Three lower bounds compared for a sextic single well

A particle on the line has H = −d²/dx² + V with V = 4x⁶ + 2x³ + x/4 (ħ²/2m = 1). E₀ is its lowest energy. Bound E₀ by a solvable potential, by a factorization and by Temple's inequality.

Bounds are rounded outwards (lower ones down, upper ones up). Gaps, percentages and ratios of misses come from the rounded numbers as printed.

The harmonic potential V₀ = 49x²/36 + 49x/54 has levels eₙ = (7/6)(2n + 1) − 49/324. Since
  V − V₀ + 1/2 = 4x⁶ + 2x³ − 49x²/36 − 71x/108 + 1/2 = (x − 1/2)²[(x + 3/4)²[4(x − 1/4)² + 3/2] + 2(x + 5/8)² + 1603/53568] + (625/6696)(x + 37/50)² ≥ 0
min–max gives E₀ ≥ 329/324 − 1/2 = 167/324.

For real W(x), integrating ‖ψ′ + Wψ‖² by parts gives H = A†A + U, with A = d/dx + W and U = V + W′ − W². As A†A ≥ 0, E₀ ≥ inf U, and a number lies under U if the difference can be written with no negative term. With W = kx³ + bx + a, U = (4 − k²)x⁶ − 2bkx⁴ + (2 − 2ak)x³ + (3k − b²)x² + (1/4 − 2ab)x + b − a², and inf U is largest near a = 0.294, b = 1.44 and k = 1.14. For W = x³ + 11x/8 + 1/4,
  W′ = 3x² + 11/8 and W² = x⁶ + 11x⁴/4 + x³/2 + 121x²/64 + 11x/16 + 1/16
  U = 3x⁶ − 11x⁴/4 + 3x³/2 + 71x²/64 − 7x/16 + 21/16
  U − 5/4 = (x + 5/6)²[(x − 1/6)²[3(x − 2/3)² + 2071/2916] + (29/729)(x − 301/348)²] + (51/1856)(x + 8/27)² ≥ 0
so E₀ ≥ 5/4 = 1.25.

Let E₁ be the next level. The harmonic potential V₀ = 81x²/16 + 81x/64 has levels eₙ = (9/4)(2n + 1) − 81/1024. Since
  V − V₀ + 21/8 = 4x⁶ + 2x³ − 81x²/16 − 65x/64 + 21/8 = (x − 3/4)²[(x + 7/8)²[4(x − 1/8)² + 43/8] + 5729/599040] + (3481/37440)(x + 102/59)² ≥ 0
min–max gives E₁ ≥ 6831/1024 − 21/8 = 4143/1024 > 4. If E₁ ≥ ρ, then (H − E₀)(H − ρ) ≥ 0, so a state of mean energy η < ρ and variance σ² gives Temple's bounds η − σ²/(ρ − η) ≤ E₀ ≤ η.

For ψ = φ = e^(−3x²/2), (H − 2)ψ = (4x⁶ + 2x³ − 9x² + x/4 + 1)φ. Averaging over the normalized φ², x is Gaussian with mean 0 and variance 1/6, so ⟨x⟩ = 0, ⟨x²⟩ = 1/6, ⟨x³⟩ = 0, ⟨x⁴⟩ = 1/12, ⟨x⁵⟩ = 0, ⟨x⁶⟩ = 5/72, ⟨x⁷⟩ = 0, ⟨x⁸⟩ = 35/432, ⟨x⁹⟩ = 0 and ⟨x¹²⟩ = 385/1728. Then
  (ψ, (H − 2)ψ) = ⟨4x⁶ + 2x³ − 9x² + x/4 + 1⟩ = 5/18 − 3/2 + 1 = −2/9
  ‖(H − 2)ψ‖² = ⟨16x¹² + 16x⁹ − 72x⁸ + 2x⁷ + 12x⁶ − 36x⁵ + 82x⁴ − x³/2 − 287x²/16 + x/2 + 1⟩ = 385/108 − 35/6 + 5/6 + 41/6 − 287/96 + 1 = 2945/864
so η = 2 − 2/9 = 16/9 and σ² = 2945/864 − (2/9)² = 8707/2592. Thus E₀ ≥ 16/9 − (8707/2592)/(4 − 16/9) = 511/1920 > 0.26.

So 1.25 ≤ E₀ ≤ 1.78, a gap of 27% of the zero-point energy (1.94). Numerically (uncertified) E₀ ≈ 1.526. On the same scale the lower bounds 0.51, 1.25 and 0.26 miss it by 52%, 14% and 65%, and the upper by 13%. Here the factorization comes 1.016/0.276 ≈ 3.7 times closer than the solvable potential.